The saturation field of the spin-1 Ising–Heisenberg period-three chain with single-ion anisotropy

Each cell n ∈ ℤ has spins aₙ, bₙ and cₙ of length 1 (ħ = 1), and

H = H₀ − h Sᶻ_total, with H₀ = Σₙ [−aₙ·bₙ + bᶻₙcᶻₙ + 0.5 cₙ·aₙ₊₁ − 0.25 [(aᶻₙ)² + (bᶻₙ)² + (cᶻₙ)²]].

Bracket h_sat, the least h at which the polarized state is a ground state.

Bounds and percentage ranges are rounded outwards (lower ends down, upper ends up), sometimes with a tiny safety margin, but values after ≈ are rounded to the nearest. Excesses come from the printed numbers.

The polarized state has ⟨H₀⟩ = −1 + 1 + 0.5 × 1 − 3 × 0.25 × 1 = −0.25 per cell. A magnon (one spin lowered by a step) of momentum k costs an eigenvalue of h + T, where the Hermitian matrix T has

T_aa = 0.75, T_bb = 0.25, T_cc = −1.25, T_ab = −1, T_ac = 0.5 e^(−ik), T_bc = 0.

At every k, det(h + T) = h³ − 0.25h² − 2.3125h + 61/64. The largest root in h is the same at every k (a flat band). Below it a magnon lowers the energy, so h_sat ≥ h₁ ≈ 1.41044.

For each spin let ν = s − Sᶻ and β = S⁺/√(2s). Then, summing the quadratic form over sites, H = const + β†(h + T)β + V, with

V = Σₙ [−ν(aₙ)ν(bₙ) + ν(bₙ)ν(cₙ) + 0.5 ν(cₙ)ν(aₙ₊₁) + (h + 0.25) ν(aₙ)(ν(aₙ) − 1)/2 + (h − 0.25) ν(bₙ)(ν(bₙ) − 1)/2 + (h − 1.75) ν(cₙ)(ν(cₙ) − 1)/2].

Magnons attract through ν(aₙ)ν(bₙ) and ν(cₙ)(ν(cₙ) − 1), so h₁ might not suffice.

N magnons that change H₀ by E prove h_sat ≥ −E/N. A site named twice is lowered twice. On Bloch sums of the magnon pairs a₁a₁, c₁c₁, c₁a₂ and c₁b₂ with momentum 0, H₀ changes by [[1, 0, 0.5, 0], [0, −3, 0.5, 0], [0.5, 0.5, 0, −1], [0, 0, −1, −1]], with lowest level at most −3.0976, so h_sat ≥ 1.5488, above h₁. Each row below limits the span from the first magnon to the last, in sites ordered a₁, b₁, c₁, a₂, …, which cramps the larger N.

N | greatest span | states | momentum | mean span | h_sat ≥ | above h₁?
2 | 48 | 147 | 0 | 0.1 | 1.54982 | yes
3 | 24 | 972 | 0 | 12.0 | 1.50336 | yes
4 | 12 | 1290 | 0 | 8.1 | 1.54982 | yes
5 | 8 | 1134 | 0 | 6.2 | 1.51889 | yes
6 | 6 | 648 | 0 | 6.0 | 1.53008 | yes

The two magnons favour c₁c₁ (95%), c₁a₂ (3.8%) and c₁b₂ (0.99%), with the rest spread over other configurations.

From above, H is the sum of the translates of

K = −a₂·b₂ + bᶻ₁cᶻ₁ + (1/2) c₁·a₂ − (1/4) [(aᶻ₂)² + (cᶻ₁)²] − (1/8) [(bᶻ₁)² + (bᶻ₂)²] − h[aᶻ₂ + (1/2) (bᶻ₁ + bᶻ₂) + cᶻ₁],

whose polarized state lies below all its states with 1, 2, 3 and 4 magnons beyond h ≈ 1.750, 2.00000, 1.237 and 0.959 respectively (no larger number needs more than the highest of these), so h_sat ≤ 2.00001. Adding to K the best terms that cancel between translates gives 1.54983.

So 1.54982 ≤ h_sat ≤ 1.54983, which exceeds h₁ by 9.8 to 9.9%. The lower bound comes from the row with N = 2 and greatest span 48, and the upper from K with the best terms added, by separate certificates that are not printed.

With coupling g on (aᶻₙ)² + (bᶻₙ)² + (cᶻₙ)², and 2, 3 and 4 magnons kept within spans of only 32, 16 and 10 sites, which can understate or hide their binding:

g | h₁ | reached at | from 2 to 4 magnons | best upper bound on b₁…a₃
−0.125 | 1.5354 | every k | 1.5569 (N = 2) | 1.5570
−0.375 | 1.2854 | every k | 1.5445 (N = 2) | 1.5446
−0.5 | 1.1604 | every k | 1.5403 (N = 2) | 1.5404
−0.75 | 0.9104 | every k | 1.5341 (N = 2) | 1.5342
−1 | 0.6604 | every k | 1.5297 (N = 2) | 1.5298